Two biased qubits with antisymmetric exchange, and one mode with bond coupling

With Pauli matrices X, Y, Z and an untruncated oscillator a, in units of a's quantum,
H = 0.1(X₁ + X₂) + 0.5Z₁ + Z₂ − 0.5(X₁Z₂ − Z₁X₂) + a†a + 0.5(X₁Z₂ − Z₁X₂)(a + a†).
Bound the ground energy E from below, by sums of squares and by constraints on the ground state's moments.

Bounds are rounded outwards (lower ones down, upper ones up). Gaps and percentages come from the printed numbers, unless stated otherwise.

H is real. A Ritz state with up to 12 quanta gives E ≤ −2.46542201, which is S ≈ 0.598 below the uncoupled level at −1.867. Dropping the square A†A with A = 0.5(X₁Z₂ − Z₁X₂) + a leaves −0.5 + 0.1(X₁ + X₂) + 0.5Z₁ + Z₂ − 0.5(X₁Z₂ − Y₁Y₂ − Z₁X₂), so E ≥ −2.5989, a gap of 0.22 S.

Any other squares A†A may be dropped too, if what remains acts on the qubits alone. Letting A combine a, a† and qubit operators of the same symmetry gives −2.4706, closing 96% of that gap. Further terms in A, the best pair first, with the runners-up in brackets:
Z₁X₂a and Z₁X₂a†: −2.46555, 99.9% closed (in their place, the pair with Y₁Y₂a would reach about −2.46563 and that with X₁Z₂a −2.46733).

Allowing every A that is linear in the oscillator is the same as minimizing ⟨H⟩ over moments of degree 2 with all ⟨A†A⟩ ≥ 0, and gives −2.4654256. An eigenstate also has ⟨[H, O]⟩ = 0, which that optimum violates. Of the most violated cases, these four gain most, with shares from unrounded bounds:
[H, Z₁X₂a²] = a − Y₁Y₂a − 0.2iY₁X₂a² − 2Z₁X₂a² + 2iZ₁Y₂a² has the mean −6.5e-4. Imposed alone, it closes under 1% of what is left.
[H, Z₂a] = −0.5X₁ + 0.5iZ₁Y₂ − 0.2iY₂a − Z₂a − iZ₁Y₂a + i(Z₁Y₂a² + Z₁Y₂a†a) has the mean −2.7e-4. Imposed alone, it closes under 1% of what is left.
[H, X₁a] = −0.5Z₂ − 0.5iY₁X₂ − X₁a + iY₁a + iY₁X₂a − i(Y₁X₂a² + Y₁X₂a†a) has the mean −2.8e-4. Imposed alone, it closes under 1% of what is left.
[H, Y₁Y₂a²] = X₁Z₂a − Z₁X₂a − iX₁Y₂a² − 2iY₁X₂a² − 2Y₁Y₂a² + 0.2i(Y₁Z₂a² + Z₁Y₂a²) has the mean −4.5e-4. Imposed alone, it closes under 1% of what is left.
A ground state has ⟨O†[H, O]⟩ ≥ 0 as well, since O cannot lower its energy. One case limits the fourth moment:
O = a²: ⟨X₁Z₂a†²a − Z₁X₂a†²a + 2a†²a²⟩ ≤ 0.

In the table O runs over the products whose commutator fits the degree, and ⟨Oᵢ†[H, Oⱼ]⟩ is a positive matrix.
constraints | moments | lower bound | gap/S | time
degree 2: squares | 51 | −2.4654256 | 6.0e-6 | 10 ms
and [H, O] | 51 | −2.46542230 | 4.8e-7 | 20 ms
and O†[H, O] | 51 | −2.46542217 | 2.7e-7 | 40 ms
degree 4: squares alone | 125 | −2.4654256 | 6.0e-6 | 40 ms
and O†[H, O] for O = a² | 125 | −2.46542252 | 8.5e-7 | 50 ms
and [H, O] | 125 | −2.46542209 | 1.3e-7 | 60 ms
and O†[H, O] | 125 | −2.46542202* | 1.7e-8 | 0.3 s
*Proved, but the solver was too inaccurate to tell whether these constraints give more.
Squares of degree 4 alone gain nothing, as their quartic terms cannot cancel. The solver's residuals are bounded with the ground state's ‖aᵏψ‖ ≤ 1, which follows from taking those powers for O. Maximizing ⟨H⟩ under the last row's constraints gives E ≤ −2.4654220 with no trial state.

With ⟨H⟩ held below the Ritz bound, the sixth row encloses these moments of the equal mixture of ground states:
moment | first row's optimum (uncertified) | proved
⟨X₁⟩ | −0.614 | [−0.6138, −0.6137]
⟨Z₁⟩ | −0.321 | [−0.3213, −0.3212]
⟨X₂⟩ | 0.208 | [0.2084, 0.2085]
⟨Z₂⟩ | −0.662 | [−0.6624, −0.6623]
⟨X₁Z₂⟩ | 0.940 | [0.9398, 0.9399]
⟨Z₁X₂⟩ | −0.728 | [−0.7277, −0.7276]
⟨X₁Z₂a⟩ | −0.805 | [−0.8055, −0.8054]
⟨Z₁X₂a⟩ | 0.672 | [0.6716, 0.6717]
⟨a²⟩ | 0.739 | [0.7385, 0.7386]